Weighted clusters for the spin-1 Heisenberg model on a four-coordinated trigonal net, J = (1, 1, 1)

Spins 1 sit on an infinite four-coordinated trigonal net. Its 3D cell has twelve sites (A1 to A12), and A2(0,0,−1) is A2 shifted by (0,0,−1) cells. Each cell's 24 bonds form three symmetry classes:
class 1, J₁ = 1: A1–A2, A1–A2(0,0,−1), A3–A4, A3–A4(0,0,1), A5–A12, A5–A12(0,0,−1), A6–A7, A6–A7(0,0,1), A8–A11(0,−1,0), A8–A11(0,−1,−1), A9–A10, A9–A10(0,0,−1) (making chains)
class 2, J₂ = 1: A1–A8, A2–A3, A4–A7(1,0,0), A5–A6, A9–A12(1,1,−1), A10–A11 (making dimers)
class 3, J₃ = 1: A1–A5, A2–A12(1,1,0), A3–A9, A4–A10(1,0,−1), A6–A8(0,0,1), A7–A11 (making dimers)
H = Σ J Sᵢ·Sⱼ counts each bond once, with ħ = 1. Bound the ground-state energy per site, e.

Bounds are rounded outwards (lower ones down, upper ones up), and a tiny safety margin can shift even round values. Gaps and percentages come from the printed numbers.

Let c₁, c₂, c₃ be the means of ⟨S·S⟩ over each class. Then e = c₁ + 0.5 c₂ + 0.5 c₃. Adding angular momenta shows 2c₁ + c₂ + c₃ ≥ −5 on a four-arm star (A1, A2, A5, A8, A2(0,0,−1)). Multiplying by 0.5 gives e ≥ −2.5000.

Any state bounds e from above. These repeat a unit along the given cell vectors, perhaps with commuting or disjoint gates on top, so that interval arithmetic can evaluate them on the infinite lattice.
optimized unit | repeated by | e ≤
twelve unentangled spins | (1,0,0) (0,1,0) (0,0,1) | −1.8228
twelve spins with 24 commuting gates exp(−iθSᶻSᶻ), one a bond, in local axes | (1,0,0) (0,1,0) (0,0,1) | −2.0875
one 10-site, one 8-site and one 6-site cluster | (1,0,0) (0,1,1) (0,0,2) | −1.9733
one 10-site, one 8-site and one 6-site cluster joined by seven 3-site and one 2-site gate | (1,0,0) (0,1,1) (0,0,2) | −2.0710

For Anderson's cluster bound, spread one cell's total couplings, 12 for c₁, 6 for c₂ and 6 for c₃, over the matching terms in a cluster, to make an operator W. Averaged over its symmetry copies, ⟨W⟩ = 12e in the ground state, so e ≥ λ/12 for its lowest eigenvalue λ. The weights can be tuned, and other terms added with weights that cancel over equivalent places, since neither changes that average. These are five of 38 clusters tried with tuned weights, each the best trade-off of bound and simplicity in its size range, except IV, picked as a weaker contrast:
I, A1 with its four neighbours: A1, A8, A2, A2(0,0,−1), A5
II, A1 with its four neighbours and one further site: A1, A8, A2, A2(0,0,−1), A5, A1(0,0,−1)
III, a class-3 bond with its six neighbours: A1, A5, A6, A8, A2, A12(0,0,−1), A12, A2(0,0,−1)
IV, a hexagon with two of its twelve neighbours: A1, A2, A1(0,0,1), A5(0,0,1), A12, A5, A6, A8(0,0,1)
V, a class-2 bond with its six neighbours and two further sites: A1, A8, A5, A6(0,0,−1), A2(0,0,−1), A11(0,−1,0), A2, A11(0,−1,−1), A6, A5(0,0,−1)

The table has certified lower bounds on e, with the number of free weights in brackets. The gap is from a row's best bound to the best trial state's energy, relative to that energy's magnitude, 2.0875.
cluster | sites | bonds by class | equal weights | tuned weights | added pair terms | added four-site terms | gap | seconds
I | 5 | 2+1+1 | −2.5001 | −2.5001 (1) | −2.5001 (2) | none free | 20% | <0.1
II | 6 | 3+1+1 | −2.6326 | −2.5001 (2) | −2.5001 (6) | none free | 20% | 0.1
III | 8 | 4+2+1 | −2.5001 | −2.5001 (1) | −2.5001 (2) | none free | 20% | 0.3
IV | 8 | 4+2+3 | −2.7347 | −2.6664 (2) | −2.6469 (6) | none free | 27% | 0.6
V | 10 | 4+3+2 | −2.6268 | −2.4845 (2) | −2.4627 (12) | not run | 18% | 25
On V, tuned weights close 26% of the gap from −2.6268 and added pair terms 4.0%. The 6 sites of II beat the 8 of IV by 0.1468.

Number the sites of I from 1 to 5. Equal weights put 6 for c₁ on 1–3, 1–4; 6 for c₂ on 1–2; 6 for c₃ on 1–5. For total Sᶻ = 1, 2, 3, 4, 5, W's lowest levels are −30.0000, −30.0000, −30.0000, −6.0000, 24.0000, and no other sector goes below the least of them. Interval Cholesky factorization proves W ≥ −30.0001, so e ≥ −2.5001.

The best lower bound is the table's entry for V with added pair terms, whose certificate isn't printed. So −2.4627 ≤ e ≤ −2.0875, which is 0.2647 to 0.6399 below the unentangled state's −1.8228.
uncertified mean | optimum of cluster V | best trial state | difference × coefficient in e
c₁ | −1.2363 | −1.0845 | 0.1518
c₂ | −1.2401 | −0.8569 | 0.1916
c₃ | −1.2126 | −1.1492 | 0.0317
The last column adds up to 0.3751, which differs from cluster V's gap of 0.3752 owing to rounding.

Retuning cluster I, without added terms, at other values of J₃ gives these bounds, beside its uncertified means:
J₃ | e ≥ | c₁ | c₂ | c₃
0.25 | −2.0959 | −1.33 | −1.33 | −0.86
0.5 | −2.2140 | −1.31 | −1.31 | −1.02
0.75 | −2.3499 | −1.28 | −1.28 | −1.15
1.25 | −2.6616 | −1.22 | −1.22 | −1.33
1.5 | −2.8323 | −1.19 | −1.19 | −1.40
2 | −3.1954 | −1.13 | −1.13 | −1.50
Used as a trial state at another J₃, the original ground state has energy e + (0.5 c₃)(J₃ − 1), which can't be below that row's bound. Since e ≤ −2.0875, J₃ = 0.25 gives c₃ ≤ (−2.0959 + 2.0875)/(−0.375) ≤ 0.023.